The four lowest ⁴S levels of Fe²³⁺, by Lehmann's method

Fe²³⁺ has three electrons around a clamped point nucleus of charge Z = 26. In the continuum, H = Σᵢ(pᵢ²/2 − 26/rᵢ) + Σᵢ<ⱼ 1/rᵢⱼ hartree. The sector ⁴S has spin 3/2, L = 0 and even parity, with multiplets at E₁ ≤ E₂ ≤ …. Enclose E₁, E₂, E₃ and E₄.

Bounds and ranges are rounded outwards (lower ends down, upper ends up), with c and η rounded up. Gaps and the last table's ranges come from the printed numbers.

For a large nuclear charge Z, first-order perturbation theory gives:
order as Z → ∞ | configuration | energy | at Z = 26
1 | 93.8% 1s2s3s and 6.2% 1s2p3p | −(49/72)Z² + 0.3539Z | −450.85
2 | 93.8% 1s2p3p and 6.2% 1s2s3s | −(49/72)Z² + 0.4242Z | −449.03
3 | 97.4% 1s2s4s and 2.6% 1s2p4p | −(21/32)Z² + 0.2909Z | −436.06
4 | 97.4% 1s2p4p and 2.6% 1s2s4s | −(21/32)Z² + 0.3414Z | −434.75
5 | 99.0% 1s2s5s and 1.0% 1s2p5p | −(129/200)Z² + 0.2571Z | −429.34

Lehmann's method needs a proved count of the ⁴S levels below some ρ. Bazley's inequality 1/r₁₂ ≥ P(P r₁₂ P)⁻¹P gives solvable Hamiltonians below H, where P projects on pairs from a set of hydrogenic and compact Slater-type orbitals. All omitted orbitals of each l are lowered to the first of them (marked ≥) and feel no repulsion, so the lowest state that uses one is infinitely degenerate, and caps every bound.
orbitals | states | cap (core + omitted orbitals) | E₁ ≥ | E₂ ≥ | E₃ ≥ | E₄ ≥ | E₅ ≥
no repulsion | – | – | −460.056 | −460.056 | −443.625 | −443.625 | −436.02
1s–5s, 2p–5p | 40 | ³S + ≥6s at −427.510 | −451.793 | −450.411 | −436.897 | −435.921 | −430.148
1s–6s, 2p–5p + 5 compact | 191 | ³P° + ≥6p at −426.163 | −451.063 | −449.509 | −436.263 | −435.114 | −429.547
1s–6s, 2p–5p + 25 compact | 1767 | ³P° + ≥6p at −426.106 | −451.004 | −449.280 | −436.188 | −434.955 | −429.445
1s–10s, 2p–5p + 25 compact | 2417 | ³P° + ≥6p at −426.106 | −451.004 | −449.280 | −436.187 | −434.955 | −429.442

From above, 600 Gaussians exp(−Σ aᵢⱼ rᵢ·rⱼ), projected on ⁴S, give E₁ ≤ −450.99492, E₂ ≤ −449.25837, E₃ ≤ −436.1792 and E₄ ≤ −434.9243. E₁ and E₂ are at least 1.7 apart; E₂ and E₃ are at least 13 apart; E₃ and E₄ are at least 1.2 apart; E₄ and E₅ are at least 5.4 apart. So exactly four levels lie below ρ = −429.442.

If (H − x)(H − ρ)/(H + c) is negative on a j-dimensional trial space, with H + c > 0, at least j levels lie between x and ρ. For normalized Ritz vectors ψᵢ with values Uᵢ, the inverse is needed only on Rᵢ = (H − Uᵢ)ψᵢ, and only from above (Goerisch). Split H into kinetic and potential energy, T + V. In this sector H ≥ −451.004, so a dilation gives 0.82T + V ≥ −451.004/0.82. Hence H + c ≥ 0.18(T + 40) for c = 558 ≥ 0.18 × 40 + 451.004/0.82. Heat kernels then give a matrix η ≥ ⟨Rᵢ,(T + 40)⁻¹Rⱼ⟩. As (ρ + c)/0.18 ≤ 715, level i loses about 715ηᵢᵢ/(ρ − Uᵢ) while that is well below the spacings. Otherwise a higher vector's loss can drag down the levels beneath it. The proved bounds solve the whole 4×4 problem, in ball arithmetic.
25 Gaussians (2.6 s): U = −450.283, −447.830, −435.345, −428.624. The last isn't below ρ, so this count gives no lower bound.
80 Gaussians (7.1 s):
  U₁ = −450.961, ‖R₁‖² = 20400, η₁₁ = 0.0323, proved E₁ ≥ −453.19
  U₂ = −449.155, ‖R₂‖² = 25400, η₂₂ = 0.0918, proved E₂ ≥ −451.67
  U₃ = −436.131, ‖R₃‖² = 20100, η₃₃ = 0.0422, proved E₃ ≥ −444.20
  U₄ = −434.824, ‖R₄‖² = 24600, η₄₄ = 0.0796, proved E₄ ≥ −440.30
250 Gaussians (36 s):
  U₁ = −450.9940, ‖R₁‖² = 3840, loss ≈ 715 × 9.97×10⁻⁴/21.6 = 0.033, proved E₁ ≥ −451.0272
  U₂ = −449.2564, ‖R₂‖² = 3400, loss ≈ 715 × 0.00222/19.8 = 0.080, proved E₂ ≥ −449.3365
  U₃ = −436.177, ‖R₃‖² = 4110, loss ≈ 715 × 0.00148/6.74 = 0.16, proved E₃ ≥ −436.338
  U₄ = −434.920, ‖R₄‖² = 3880, loss ≈ 715 × 0.00392/5.48 = 0.51, proved E₄ ≥ −435.425
600 Gaussians (210 s):
  U₁ = −450.99492, ‖R₁‖² = 1050, loss ≈ 715 × 7.53×10⁻⁵/21.6 = 0.0025, proved E₁ ≥ −450.99743
  U₂ = −449.25837, ‖R₂‖² = 1670, loss ≈ 715 × 2.30×10⁻⁴/19.8 = 0.0083, proved E₂ ≥ −449.26664
  U₃ = −436.1792, ‖R₃‖² = 1060, loss ≈ 715 × 1.19×10⁻⁴/6.74 = 0.013, proved E₃ ≥ −436.1919
  U₄ = −434.9243, ‖R₄‖² = 2100, loss ≈ 715 × 4.19×10⁻⁴/5.48 = 0.055, proved E₄ ≥ −434.9789

Lower bounds with 600 Gaussians, and gaps relative to binding energies of about 33.3, 31.6, 18.5 and 17.3:
method | E₁ | E₂ | E₃ | E₄
comparison Hamiltonian | −451.004 (0.027%) | −449.280 (0.068%) | −436.187 (0.042%) | −434.955 (0.18%)
Lehmann without the weight 1/(H + c) | −823 (1100%) | −590 (445%) | −537 (545%) | −495.8 (352%)
one vector, ρ = the next comparison level | −451.0190 (0.072%) | −449.2702 (0.037%) | −436.2453 (0.36%) | −434.9789 (0.32%)
one vector, ρ = the bound just proved for the level above | −451.0189 (0.072%) | −449.2703 (0.038%) | −436.2466 (0.36%) | −434.9789 (0.32%)
all four vectors together | −450.99743 (0.0075%) | −449.26664 (0.026%) | −436.1919 (0.069%) | −434.9789 (0.32%)
For E₁, moving ρ from −449.280 to −429.442 by including the higher vectors narrows the gap by a factor of 9.6.

The ⁴S continuum starts at the lowest ³S level of Fe²⁴⁺, which a separate calculation puts in [−417.6616, −417.6614]. The best enclosures follow, with each binding energy also written as 288/ν². The last two columns are the trial states', and uncertified.
i | Eᵢ | Eᵢ − E₁ | binding | ν | ⟨Σrᵢ⟩ | repulsion
1 | [−450.99743, −450.99492] | 0 | [33.3333, 33.3361] | [2.93926, 2.93939] | 0.831 | 8.918
2 | [−449.26664, −449.25837] | [1.728, 1.740] | [31.5967, 31.6053] | [3.01867, 3.01909] | 0.773 | 10.56
3 | [−436.187, −436.1792] | [14.807, 14.819] | [18.5176, 18.5256] | [3.94284, 3.94371] | 1.26 | 7.328
4 | [−434.955, −434.9243] | [16.039, 16.074] | [17.262, 17.294] | [4.0808, 4.0847] | 1.21 | 8.522